Lehmann's bounds on two ¹A₁ levels of He₂H³⁺ (isosceles triangle with apex angle 120°, R = 1.25 bohr)

Two electrons move in the continuum around fixed nuclei: He(1) and He(2) are each a distance R from H, at an angle of 120°, where R = 1.25. In atomic units Ĥ = h₁ + h₂ + 1/r₁₂, with h = −∇²/2 − 2/r_He(1) − 1/r_H − 2/r_He(2). Energies omit the nuclear repulsion, 2·2/1.25 + 4/2.165 ≈ 5.048. The point group is C2v, with He(1) at (0, 1.08, −0.13), H at (0, 0, 0.50) and He(2) at (0, −1.08, −0.13). In the sector ¹A₁ (totally symmetric), the levels are E₀ ≤ E₁ ≤ …, with each multiplet counted once. Enclose the lowest few together.

Energy bounds are rounded outwards (lower ones and ρ down, upper ones up), and certified gaps are rounded up. The height above E₀ and its percentage come from the printed bounds.

The states of h below −0.61 are counted by the eigenvalues above 1 of its Birman–Schwinger kernel. Expanding that in 1950 Sturmians, with a bound on the rest, shows that eigenvalue number 30 is at most 0.979, so there are only 29: 12×a₁ + 7×b₂ + 7×b₁ + 3×a₂. Gaussian orbitals |i⟩ approximate those, and 6×a₁ + 3×b₂ + 3×b₁ + a₂ more allow for correlation. Bounds on their residuals prove h ≥ Σ eᵢ|i⟩⟨i| − 0.61(1 − P), where P projects on all 42. These are the main ones used below, with their radius about the centre of charge, their mean inverse distance from each kind of centre (which shows where they sit) and their e:

orbital | √⟨r²⟩ | ⟨1/r_He(1)⟩ | ⟨1/r_H⟩ | e
1a₁ | 1.13 | 1.16 | 1.10 | −4.050
1b₂ | 1.32 | 1.34 | 0.79 | −3.536
2a₁ | 1.48 | 0.81 | 1.21 | −2.304
3a₁ | 1.8 | 0.72 | 0.68 | −1.858
4a₁ | 2.5 | 0.52 | 0.51 | −1.593
5a₁ | 2.7 | 0.41 | 0.46 | −1.179
6a₁ | 3.4 | 0.37 | 0.47 | −1.095

Without repulsion a configuration has its bare energy, the sum of its e. A state with an electron outside P is only known to lie above −4.050 − 0.61 = −4.660, a ceiling on every bound from these orbitals. Bazley's projection restores part of the repulsion: by Cauchy–Schwarz, 1/r₁₂ is at least the operator that is (Q r₁₂ Q)⁻¹ on a set Q of configurations and 0 elsewhere, so that replacement lowers every level.

Alone in Q, a configuration is lifted by 1/⟨r₁₂⟩, which is less than its true ⟨1/r₁₂⟩, while the others stay at their bare energies. The lowest few are:

sector | configuration | bare | ⟨r₁₂⟩ | bare + 1/⟨r₁₂⟩ | ⟨1/r₁₂⟩
¹A₁ | (1a₁)² | −4.050 − 4.050 = −8.100 | 1.444 | −7.41 | 0.933
¹A₁ | (1b₂)² | −3.536 − 3.536 = −7.072 | 1.650 | −6.47 | 0.938
¹A₁ | 1a₁ 2a₁ | −4.050 − 2.304 = −6.354 | 1.575 | −5.72 | 0.895
¹A₁ | 1a₁ 3a₁ | −4.050 − 1.858 = −5.908 | 1.868 | −5.37 | 0.754
¹A₁ | 1a₁ 4a₁ | −4.050 − 1.593 = −5.643 | 2.520 | −5.25 | 0.518
¹A₁ | 1a₁ 5a₁ | −4.050 − 1.179 = −5.229 | 2.750 | −4.87 | 0.433
¹A₁ | 1a₁ 6a₁ | −4.050 − 1.095 = −5.145 | 3.324 | −4.84 | 0.396

That projection supplies a ρ ≤ Eₙ. Take the lowest n Ritz functions ψ of K correlated Gaussians, with upper bounds λ and residuals r = (Ĥ − λ)ψ. If their matrix of (Ĥ − x)(Ĥ − ρ) has k negative eigenvalues, then at least k levels lie between x and ρ, so Eₙ₋ₖ > x. That is Lehmann's bound. Even with half its kinetic energy, h is certified to stay above −6.3. So with T the electrons' kinetic energy and any s > 0, Ĥ + c ≥ (T + s)/2 for c = 12.6 + s/2. Dividing the product by Ĥ + c gives a weighted bound, in which (ρ + c)μ takes the place of ‖r‖² when x is near λ, for a certified μ ≥ 2⟨r|(T + s)⁻¹|r⟩. For comparison, "one by one" estimates the gap from applying that to single functions from the top down, each taking as its ρ the better of the result for the level above and Bazley's bound on it.

¹A₁ has 18·19/2 (a₁⊗a₁) + 10·11/2 (b₂⊗b₂) + 10·11/2 (b₁⊗b₁) + 4·5/2 (a₂⊗a₂) = 291 configurations. With Q made from the lowest orbitals:

orbitals | size of Q | E₀ ≥ | E₁ ≥ | E₂ ≥
1 | 1 | −7.408 | −7.072 | −6.354
2 | 2 | −7.384 | −6.354 | −6.348
3 | 4 | −7.377 | −6.339 | −5.908
4 | 5 | −7.375 | −6.338 | −5.908
6 | 12 | −7.359 | −6.318 | −5.661
9 | 18 | −7.358 | −6.303 | −5.652
13 | 34 | −7.356 | −6.302 | −5.635
29 | 140 | −7.351 | −6.292 | −5.626
35 | 207 | −7.337 | −6.268 | −5.611
42 | 291 | −7.327 | −6.237 | −5.583

Take n = 2, ρ = −5.583, s = 2 and c = 13.6. In brackets is each Ritz value's gap to its weighted lower bound, with both rounded outwards:

K | λ₀ | λ₁ | seconds
8 | −7.270 (0.343) | −6.142 (1.123) | 0.4
16 | −7.294 (0.088) | −6.174 (0.299) | 0.8
32 | −7.300 (0.017) | −6.182 (0.061) | 1.8
64 | −7.3017 (0.0024) | −6.1842 (0.0081) | 5.3
128 | −7.30189 (0.00028) | −6.18442 (0.00101) | 17
256 | −7.301909 (0.000034) | −6.18445 (0.00014) | 65

At K = 256, the certified gaps compare with the estimates from the matrix's diagonal alone:

level | ‖r‖²/(ρ − λ) | unweighted gap | μ(ρ + c)/(ρ − λ) | weighted gap | one by one
E₀ | 0.133/1.718909 ≈ 0.077 | 0.079 | 6.98×10⁻⁶·8.017/1.718909 ≈ 3.3×10⁻⁵ | 0.000034 | 4.6×10⁻⁵
E₁ | 0.165/0.60145 ≈ 0.27 | 0.28 | 1.01×10⁻⁵·8.017/0.60145 ≈ 0.00013 | 0.00014 | 0.00013

level | leading configurations (uncertified) | best enclosure | height above E₀
E₀ | (1a₁)² 91%, (1b₂)² 8% | [−7.301943, −7.301909] | —
E₁ | (1b₂)² 82%, (1a₁)² 7% | [−6.18459, −6.18445] | [1.117319, 1.117493] (±0.0078%)